Quantum bond vibrations in a C₁₉H₁₅⁺ skeleton with two six-membered rings and one seven-membered ring

In a Su–Schrieffer–Heeger model without Coulomb terms, 18 π electrons in all, each of spin ½, move on 19 carbon atoms, bonded along 1–2–3–4–5–6–7–8–9–10–11–5, 3–19–18–17–16–4, 7–15–14–13–12–8. The one-electron matrix h has −t on each of the 21 bonds, and each t is the coordinate of its own untruncated oscillator, with the potential (t − 1)²/κ and the quantum ω. In units of an unstrained bond's hopping, κ = 0.4 and ω = 0.1. Enclose the ground energy E, counted from the free oscillators' zero-point energy.

Bounds are rounded outwards (lower ones down, upper ones up), and both terms of a bond's energy are rounded so as to lower it. The tables' gaps come from the printed numbers.

At t = 1, det(x + h) = (x − 1)(x + 1)(x² − 2)(x¹⁵ − 18x¹³ + 126x¹¹ − 436x⁹ − 2x⁸ + 787x⁷ + 16x⁶ − 719x⁵ − 38x⁴ + 296x³ + 32x² − 42x − 8). The occupied Hückel levels are −2.390, −2.192, −1.730, −1.466, −1.414, −1.206, −1.000, −0.780, −0.592, which give −25.540. A Lewis structure that doubles 2–3, 4–5, 6–7, 8–9, 10–11, 12–13, 14–15, 16–17, 18–19, at t = 1.4, gives E ≤ −9·2.4 = −21.6.

At any geometry the electrons' energy is at least −tr|X| − μ, with X = h − μ, and tr|X| ≤ tr(A + XA⁻¹X)/2 for every matrix A > 0. That is quadratic in the t's, so H lies above a set of softened harmonic oscillators. For μ = 0 and a diagonal A, each atom adds −A/2. A bond gains −ct², with c the mean of 1/A on its two atoms, and its ground energy is −c/(1 − κc) + (ω/2)(√(1 − κc) − 1).
A = 1.9, as in McClelland's bound, gives E ≥ −19·0.95 − 21(0.6667 + 0.0056) = −32.1683. Better, take A = 1.4 on the one atom with one bond, 1.8 on the 13 atoms with two bonds and 2.2 on the five atoms with three bonds:
one bond of type 1–2: c = 40/63, 1 − κc = 47/63, energy −0.8511 − 0.0069
eight bonds of type 2–2: c = 5/9, 1 − κc = 7/9, energy −0.7143 − 0.006
nine bonds of type 2–3: c = 50/99, 1 − κc = 79/99, energy −0.633 − 0.0054
three bonds of type 3–3: c = 5/11, 1 − κc = 9/11, energy −0.5556 − 0.0048
So E ≥ −(1·1.4 + 13·1.8 + 5·2.2)/2 − 1·0.858 − 8·0.7203 − 9·0.6384 − 3·0.5604 = −31.9472.

From above, relaxing the bonds to t = 1 + κp, with p the bond order, moves the levels to −2.93, −2.71, −2.16, −1.83, −1.79, −1.49, −1.26, −1.02, −0.80, at an elastic cost of 3.219. From the unrounded levels, that determinant gives E ≤ −28.749, and mixing in states with one phonon and one electron–hole pair gives E ≤ −28.792 (40 ms). The unrounded levels' HOMO–LUMO gap goes from 0.817 to 1.093. The tables give upper minus lower bound relative to the upper bound's gain over Hückel, here 3.252. The choice A = |X|, with μ at the Fermi level, makes the inequality exact at one geometry. At the relaxed one its diagonal is 1.27, 1.70, 1.93, 1.91, 1.94, 1.53, 1.96, 1.95, 1.57, 1.67, 1.57, 1.62, 1.67, 1.67, 1.62, 1.64, 1.67, 1.68, 1.64. The first two rows are worked above, and each later bound is a separate certificate with a full matrix A.
A | E ≥ | gap
a number | −32.1683 | 104%
by number of bonds | −31.9472 | 97%
|X| with every t ≈ 1.24 | −28.973 | 5.6%
|X| at the relaxed geometry | −28.925 | 4.1%
optimized (0.1 s) | −28.923 | 4.0%

At the relaxed geometry the comparison potential touches the true one and is convex, so for classical nuclei that geometry is the global minimum (to 10⁻⁶ in energy). The optimized A leaves frequencies of 0.76 to 0.90 times ω. Against the determinant it loses 0.174, 0.86% of that in the potential's minimum and 99.14% in zero-point energy, while the phonon admixture gains 0.043. Uncertified:
bonds | Hückel p | relaxed t | mean t in the lower bound
1–2 | 0.90 | 1.37 | 1.37
2–3 | 0.42 | 1.15 | 1.15
3–4 | 0.56 | 1.23 | 1.23
3–19, 4–16, 5–6 | 0.62 | 1.25 | 1.25
4–5 | 0.39 | 1.15 | 1.15
5–11 | 0.58 | 1.23 | 1.23
6–7 | 0.57 | 1.23 | 1.23
7–8 | 0.48 | 1.19 | 1.19
7–15, 8–9, 8–12 | 0.56 | 1.22 | 1.22
9–10 | 0.66 | 1.27 | 1.26
10–11, 17–18 | 0.65 | 1.26 | 1.26
12–13, 14–15 | 0.72 | 1.29 | 1.29
13–14 | 0.60 | 1.23 | 1.23
16–17 | 0.67 | 1.27 | 1.27
18–19 | 0.68 | 1.27 | 1.27

one change | range of relaxed t | E ≥, relaxed A | E ≥, optimized A | E ≤ | gap
ω = 0.03 | as above | −28.803 | −28.802 | −28.763 | 1.2%
ω = 0.3 | as above | −29.274 | −29.261 | −28.867 | 12%
ω = 0.5 | as above | −29.623 | −29.589 | −28.929 | 19%
ω = 1 | as above | −30.497 | −30.374 | −29.053 | 38%
κ = 0.1 | 1.04 to 1.09 | −26.389 | −26.389 | −26.353 | 4.4%
κ = 0.2 | 1.08 to 1.18 | −27.236 | −27.236 | −27.166 | 4.3%
κ = 0.3 | 1.11 to 1.28 | −28.081 | −28.080 | −27.979 | 4.1%
κ = 1.2 | 1.37 to 2.14 | −35.646 | −35.637 | −35.311 | 3.3%
κ = 1.5 | 1.43 to 2.43 | −38.169 | −38.154 | −37.764 | 3.2%